A strict-correlation bound on the ground state of three electrons hopping on 8 sites of a Lieb lattice

A finite lattice model has three spin-½ electrons, at most two per site. The sites are A (2,0), B (0,1), C (1,1), D (2,1), E (3,1), F (2,2), G (2,3), H (3,3):

      A
  B C D E
      F
      G H

The Coulomb pair energy 36/r is rounded to w = 36, 25, 18, 16, 13, 12, 11, 10 at squared distances r² = 1, 2, 4, 5, 8, 9, 10, 13. A pair on one site has w = 110. With n_i counting the particles on site i, the Hamiltonian is Ĥ = T + W, where W is the total repulsion and T hops with amplitude −t = −10 along the bonds AD, BC, CD, DE, DF, FG, GH. E₀ is its lowest eigenvalue.

Bounds are rounded outwards (lower ones down, upper ones up). Gaps come from the printed numbers.

The pair energies are
    A   B   C   D   E   F   G   H
A 110  16  25  36  25  18  12  11
B     110  36  18  12  16  13  10
C         110  36  18  25  16  13
D             110  36  36  18  16
E                 110  25  16  18
F                     110  36  25
G                         110  36
H                             110

Upper bounds. Without hopping, the best configuration (list of occupied sites) is ABH, with repulsion 16 + 11 + 10 = 37, so E₀ ≤ 37. A trial vector from diagonalizing 224 states of least |S_z| gives E₀ ≤ 8.37, with ⟨n⟩ = A 0.29, B 0.73, C 0.26, D 0.41, E 0.25, F 0.10, G 0.45, H 0.49 (rounding makes them total 2.98). Gaps are relative to the 28.63 that hopping gains.

Lower bounds. For any potential u, Ĥ = (T + Σ u_i n_i) + (W − Σ u_i n_i). The first part describes free fermions, and is at least the sum of its lowest filled levels, which are rounded down here. The second is classical, and is at least its minimum over the 112 configurations.
1. Take u = 0. The filled levels sum to −2·21.57 − 13.14 = −56.28. The classical minimum is 37, at ABH. So E₀ ≥ −19.28 (gap 97%).
2. Take the mean field of the trial occupations, Σ_{j≠i} w_ij ⟨n_j⟩ + 55⟨n_i⟩, rounded and shifted: u = (0, 9, 15, 16, 0, 10, 7, 3). The filled levels sum to −2·12.11 − 6.98 = −31.20. The classical minimum is 44 − 28 = 16, at BDH. So E₀ ≥ −15.20 (gap 82%).
3. Maximize over u, which is Kohn–Sham theory with the strictly correlated functional, and round: u = (7, 0, 15, 18, 4, 21, 9, 4). The filled levels sum to −2·8.91 − 5.32 = −23.14. The classical minimum is 50 − 28 = 22, at ABF (tied with ACG, AFH, BDG, BDH and CEG). So E₀ ≥ −1.14 (gap 33%).

Before u is rounded, mixtures of the free ground states and of the classical minima share one density, A 0.20, B 0.56, C 0.35, D 0.49, E 0.31, F 0.16, G 0.46, H 0.47 (uncertified). The determinant of the filled levels is itself a trial state, with energy at most 29.8. The gap of 9.51 has two sources: the trial vector lies 4.92 above step 3's sum of levels and 4.59 above its classical minimum. Eight of the vector's likeliest configurations are
configuration | repulsion W | Σu | W − Σu above its minimum | probability
BDH | 18 + 10 + 16 = 44 | 22 | 0 | 0.156
BDG | 18 + 13 + 18 = 49 | 27 | 0 | 0.135
ABH | 16 + 11 + 10 = 37 | 11 | 4 | 0.095
ABG | 16 + 12 + 13 = 41 | 16 | 3 | 0.090
BEG | 12 + 13 + 16 = 41 | 13 | 6 | 0.082
BEH | 12 + 10 + 18 = 40 | 8 | 10 | 0.074
CDH | 36 + 13 + 16 = 65 | 37 | 6 | 0.041
ACH | 25 + 11 + 13 = 49 | 26 | 1 | 0.036

Changing the hopping, with u optimized anew and each gap relative to that hopping's gain:
t | E₀ ≥, with u = 0 | E₀ ≥, best u | E₀ ≤ | gap
1 | 31.3 | 36.398 | 36.530 | 28%
2 | 25.7 | 34.38 | 35.16 | 42%
8 | −8.1 | 8.61 | 16.30 | 37%
10 | −19.3 | −1.14 | 8.37 | 33%
20 | −75.6 | −52.21 | −36.80 | 21%
80 | −413.2 | −383.10 | −359.53 | 5.9%